Quantum Max Cut on a graph with 8 vertices and 15 edges

On 8 qubits, hᵢⱼ = (1 − SWAPᵢⱼ)/2 projects on a singlet. Bound the top eigenvalue λ of Σ hᵢⱼ over the 15 edges 1–2, 1–4, 1–7, 2–3, 2–5, 2–8, 3–4, 3–7, 4–5, 4–6, 5–6, 5–8, 6–7, 6–8, 7–8.

Bounds are rounded outwards (lower ones down, upper ones up). Percentages come from the printed bounds, and the share of λ that the matching achieves is rounded down.

Any state's score bounds λ from below. A maximum cut, {1,3,5,6,8} | {2,4,7}, misses 5–6, 5–8, 6–8, and scores 12/2 as a product state. Singlets on the matching 1–2, 3–7, 4–6, 5–8 leave 1/4 on the other edges, and score 4 + 11/4 = 6.75.

From above, a star of d edges has Σh ≤ (d+1)/2, so the positive parts of 2⟨h⟩ − 1 form a fractional matching. Its dual, yᵢ + yⱼ ≥ 1 with y = 1/2 on every vertex, gives λ ≤ (15 + 4)/2 = 9.5.

Squares of Hermitian operators are nonnegative, and expand by h² = h and {hᵢⱼ, hᵢₖ} = (hᵢⱼ + hᵢₖ − hⱼₖ)/2. Images are under the 12 symmetries generated by (1 3), (4 7)(5 8) and (2 4)(6 8).
  (2 − (h₁₂ + h₁₄ + h₁₇))² = 4 − 2(h₁₂ + h₁₄ + h₁₇) − 0.5(h₂₄ + h₂₇ + h₄₇), weight 3, 2 images
  (3 − 2(h₂₅ + h₂₈ + h₅₈))² = 9 − 6(h₂₅ + h₂₈ + h₅₈), weight 1, 3 images
The weighted sum is ≥ 0, with constant 2×3×4 + 3×9 = 51. Dropping non-edges, each coefficient of −h should reach 6:
  1–2, 1–4, 1–7, 2–3, 3–4, 3–7: 3×2 = 6
  2–5, 2–8, 4–5, 4–6, 6–7, 7–8: 6
  5–6, 5–8, 6–8: 6
So λ ≤ 51/6 = 8.5.

Diagonalization certifies 7.99999 ≤ λ ≤ 8.00001. Measured from the lower end, the stars are 19% off and these squares 6.3%. At level k of a hierarchy, a semidefinite program finds the best sum of squares of degree-k polynomials in Paulis or swaps:
  Pauli level 1 (7 moments): λ ≤ 11.0823, 39% off
  swap level 1 (37 moments): λ ≤ 8.1058, 1.3% off
  Pauli level 2 (37 moments): λ ≤ 8.0587, 0.73% off
  swap level 1 plus products of two edges (86 moments, 0.2 s): λ ≤ 8.00001, <0.001% off

Uncertified ⟨h⟩ at swap level 1 (in brackets, one of several top eigenstates, symmetrized), for one edge of each symmetry class: 0.65 (0.65) on 1–2, 0.46 (0.43) on 2–5, 0.49 (0.50) on 5–6. The relaxation puts 4.030 on the 10 pairs within {1,2,3,4,7}, where a total spin ≥ 1/2 allows (5 − 1)(5 + 3)/8 = 4. That constraint alone gives 8.1029, closing 3% of the gap.

Total spin 4 scores 0. For each lower total spin S, the top eigenvalue, and its bound from swap level 1 with ⟨hS²⟩ = S(S+1)⟨h⟩ imposed:
  S = 3, irrep [7,1], dimension 8 − 1 = 7: x/2 ≈ 3.281, where x² − 9x + 16 = 0; bound 3.282
  S = 2, irrep [6,2], dimension 28 − 8 = 20: x/2 ≈ 5.837, where x³ − 25x² + 196x − 472 = 0; bound 5.877
  S = 1, irrep [5,3], dimension 56 − 28 = 28: 7.539; bound 7.581
  S = 0, irrep [4,4], dimension 70 − 56 = 14: 8; bound 8.035
Only S = 0 has a bound reaching λ.

By the printed squares alone, the matching achieves 6.75/8.5 ≥ 79.4% of λ.